The best shape of cluster for the t–J model on the hexagonal close-packed lattice at n = 2/3

Spin-½ electrons move on an infinite three-dimensional lattice with sites A and B in each cell, and the operators c are projected so that no site is doubly occupied. Each cell's bonds, with the far end's cell offset in brackets, are of two types:
  α: A–B, B–A(1,0,0), B–A(0,1,0), B–A(0,0,1), B–A(1,0,1), B–A(0,1,1)
  β: A–A(1,0,0), B–B(1,0,0), A–A(0,1,0), B–B(0,1,0), A–A(1,−1,0), B–B(1,−1,0)
Each site has twelve bonds.

  H = Σ_bonds [−t T_ij + J(S_i·S_j − (1/4) n_i n_j)],

with T_ij = Σ_σ (c†_iσ c_jσ + h.c.), n_i = n_i↑ + n_i↓ and S_i the spin at i. Here t = −1 and J = 1.5. There are n = 2/3 electrons per site, or 4/3 per cell, and e is the ground-state energy per site.

Which of these clusters of six sites gives the highest lower bound on e? Sites are named by position, so B100 is site B of cell (1,0,0).
  (a) A010 B010 A011 B011 A012 A100
  (b) A010 B010 A011 B011 A020 A100
  (c) A011 B011 B021 B100 A101 B111
  (d) A011 A021 B100 B101 A111 A211
  (e) A011 B011 B020 A021 A101 B101
  (f) A010 B010 B020 A021 A100 A110
  (g) A010 B010 A020 B100 A110 B110
  (h) A011 B100 A101 B101 A111 A201
  (i) B000 A010 B010 A100 B100 A110

Bounds are rounded outwards (lower ones down, upper ones up), and a tiny safety margin can shift even round values. Gaps come from the printed numbers.

Averaging a ground state over the lattice's symmetries keeps its energy and gives equivalent terms equal means. All sites are equivalent. So if a cluster operator h has the same total coefficient, for each type of term, as one cell of H − μ Σ n_i, then 2e − (4/3)μ = ⟨h⟩, which is at least the lowest level λ of h over all sectors of particle number and Sᶻ. Each bound has its own best μ, and a cluster's means refer to a mixture of the lowest states of h with the right density. A cell has six α bonds and six β bonds, so with the sites numbered as listed, equal weights are:
cluster | bonds | shape | weight of a bond (α, β) | of a site
(a) | α 12 23 34 45, β 16 | path | 3/2, 6 | 1/3
(b) | α 12 23 25 34, β 15 16 | triangle, three dangling sites | 3/2, 3 | 1/3
(c) | α 12 45, β 15 23 26 36 | triangle, three dangling sites | 3, 3/2 | 1/3
(d) | α 35 45, β 12 15 25 56 | triangle, three dangling sites | 3, 3/2 | 1/3
(e) | α 12 24 34 56, β 14 15 26 | triangle, 4-ring, one dangling site | 3/2, 2 | 1/3
(f) | α 12 24 26 34, β 15 16 23 56 | three triangles | 3/2, 3/2 | 1/3
(g) | α 12 23 25 45 56, β 13 15 24 26 35 46 | eight triangles | 6/5, 1 | 1/3
(h) | α 23 25 26 34 45 46, β 13 15 35 36 56 | eight triangles | 1, 6/5 | 1/3
(i) | α 12 14 23 36 45 56, β 13 15 24 26 35 46 | eight triangles | 1, 1 | 1/3

Upper bounds come from trial states. Uncorrelated sites, filled at random, have energy −1. A Fermi sea with one fixed spin direction on each site (hardly any net spin) gives e ≤ −2.0824. Separate rods holding 5/9 of the bonds, in matrix-product states of bond dimension 120, give e ≤ −2.1485. A gap is the distance from a lower bound to −2.1485, relative to the energy −1 + 2.1485 = 1.1485 gained over the uncorrelated sites.

Each bound is at its best μ. N lists the particle numbers in one optimal mixture, with uncertified probabilities.
cluster | equal weights | optimized weights | gap | N | seconds
(a) | −6.9266 | −6.3061 | 362% | 3 (0.073), 4 (0.854), 5 (0.073) | 0.2
(b) | −5.7888 | −4.7126 | 223% | 3 (0.135), 4 (0.729), 5 (0.136) | 0.4
(c) | −5.6949 | −5.3749 | 281% | 2 (0.01), 3 (0.01), 4 (0.95), 5 (0.03) | 0.3
(d) | −5.3437 | −4.7356 | 225% | 2 (0.155), 4 (0.652), 5 (0.076), 6 (0.117) | 0.2
(e) | −5.3703 | −4.5967 | 213% | 3 (0.224), 4 (0.552), 5 (0.224) | 0.4
(f) | −4.5056 | −4.2714 | 185% | 3 (0.046), 4 (0.908), 5 (0.046) | 0.3
(g) | −3.8762 | −3.6817 | 133% | 2 (0.04), 4 (0.87), 5 (0.09) | 0.2
(h) | −3.9455 | −3.6431 | 130% | 2 (0.053), 3 (0.163), 4 (0.515), 5 (0.269) | 0.2
(i) | −3.8081 | −3.8081 | 145% | 4 | <0.1

Cluster (h) is best after optimization, while with equal weights (i) is best. More bonds do not settle it: (i) has 12, against 11 in (h). Reweighting helps (b) most, by 1.0762.

The weights of (a), at μ = −4.33, round to
  h = 3.31 T_12 + 1.99 T_23 + 0.66 T_34 + 0.04 T_45 + 6 T_16 + 4.31 S_1·S_2 + 4.02 S_2·S_3 + 0.7 S_3·S_4 − 0.03 S_4·S_5 + 9 S_1·S_6 − 2.79 n_1 n_2 + 1.35 n_2 n_3 − 0.73 n_3 n_4 − 0.08 n_4 n_5 − 2.25 n_1 n_6 + 4.74 n_1 + 1.16 n_2 − 0.24 n_3 + 0.58 n_4 + 0.04 n_5 + 2.38 n_6.
With 0, 1, 2, … electrons the lowest levels are about 0.00, −3.85, −6.76, −6.835, −6.839, −6.840, −5.95. The proved minimum gives e ≥ [−6.8403 − 4.33 × 4/3]/2 ≥ −6.3069. A separate certificate, not shown, has less rounded coefficients, and its own minimum over all particle numbers gives −6.3061.

The weights of (g), at μ = −3.11, round to
  h = 4.25(T_12 + T_23 + T_45 + T_56)/4 + 1.75 T_25 + 1.56(T_13 + T_46)/2 + 4.44(T_15 + T_24 + T_26 + T_35)/4 + 5.84(S_1·S_2 + S_2·S_3 + S_4·S_5 + S_5·S_6)/4 + 3.16 S_2·S_5 + 1.81(S_1·S_3 + S_4·S_6)/2 + 7.19(S_1·S_5 + S_2·S_4 + S_2·S_6 + S_3·S_5)/4 − 0.82(n_1 n_2 + n_2 n_3 + n_4 n_5 + n_5 n_6)/4 − 1.43 n_2 n_5 − 2.07(n_1 n_3 + n_4 n_6)/2 − 0.18(n_1 n_5 + n_2 n_4 + n_2 n_6 + n_3 n_5)/4 + 3.09(n_1 + n_3 + n_4 + n_6)/4 + 3.13(n_2 + n_5)/2.
The levels are about 0.00, −0.76, −3.220, −3.184, −3.218, −3.217, −2.01. The proved minimum gives e ≥ [−3.2202 − 3.11 × 4/3]/2 ≥ −3.6835. A separate certificate with less rounded coefficients gives −3.6817.

For (h), at μ = −4.05, h is the sum over rows of the coefficient times the average of the operators.
operators | equal share | mean at equal shares (uncertified) | optimized coefficient, rounded
T_ij on α bonds, total 6:
  T_23, T_25, T_34, T_45 | 2/3 | −0.45 | 4.11
  T_26, T_46 | 1/3 | −0.49 | 1.89
T_ij on β bonds, total 6:
  T_13, T_15 | 2/5 | −0.15 | 1.28
  T_35 | 1/5 | −0.38 | 1.72
  T_36, T_56 | 2/5 | 0.08 | 3
S_i·S_j on α bonds, total 9:
  S_2·S_3, S_2·S_5, S_3·S_4, S_4·S_5 | 2/3 | −0.04 | 6.05
  S_2·S_6, S_4·S_6 | 1/3 | −0.03 | 2.95
n_i n_j on α bonds, total −2.25:
  n_2 n_3, n_2 n_5, n_3 n_4, n_4 n_5 | 2/3 | 0.24 | −1.32
  n_2 n_6, n_4 n_6 | 1/3 | 0.20 | −0.93
S_i·S_j on β bonds, total 9:
  S_1·S_3, S_1·S_5 | 2/5 | −0.34 | 1.01
  S_3·S_5 | 1/5 | 0.16 | 2.98
  S_3·S_6, S_5·S_6 | 2/5 | −0.34 | 5.01
n_i n_j on β bonds, total −2.25:
  n_1 n_3, n_1 n_5 | 2/5 | 0.71 | 0.79
  n_3 n_5 | 1/5 | 0.62 | −1.56
  n_3 n_6, n_5 n_6 | 2/5 | 0.62 | −1.48
n_i, total 8.1:
  n_1 | 1/6 | 0.89 | −0.74
  n_2, n_4 | 1/3 | 0.36 | 1.83
  n_3, n_5 | 1/3 | 0.81 | 4.79
  n_6 | 1/6 | 0.77 | 2.22
The levels are about 0.00, −1.04, −1.890, −1.892, −1.889, −1.882, −0.11. The proved minimum gives e ≥ [−1.8924 − 4.05 × 4/3]/2 = −3.6462. A separate certificate with less rounded coefficients gives −3.6431. Equal weights let ⟨n_1⟩ exceed ⟨n_2⟩ by 0.53, and the optimum brings both to about 0.67.

The gap 1.4946 of (h) splits among the terms of H by the difference of their uncertified means:
term | coefficient per site | mean in the bound | in the best trial state | part of the gap
T_ij on α bonds | 3 | −0.262 | −0.128 | 0.402
T_ij on β bonds | 3 | −0.328 | −0.130 | 0.594
S_i·S_j on α bonds | 4.5 | −0.125 | −0.051 | 0.333
n_i n_j on α bonds | −1.125 | 0.411 | 0.429 | −0.020
S_i·S_j on β bonds | 4.5 | −0.089 | −0.040 | 0.221
n_i n_j on β bonds | −1.125 | 0.397 | 0.428 | −0.035

Two shapes can share H, each adding its own λ. Pairing (h) with (g) gives −3.6429, and pairing it with (a), (b), (c), (d), (e), (f) or (i) gains nothing at this precision.

Result: −3.6429 ≤ e ≤ −2.1485, a gap of 130%. The lower bound comes from pairing (h) with (g), by a separate certificate that is not shown. The best mean-field energy found, −2.0824, is too high by 0.0661 to 1.5605.

With J tripled, the optimized bounds become (a) −13.4443, (b) −9.8264, (c) −11.9390, (d) −10.2025, (e) −9.8049, (f) −9.0375, (g) −8.1819, (h) −7.8937 and (i) −9.0001, so the lead is unchanged.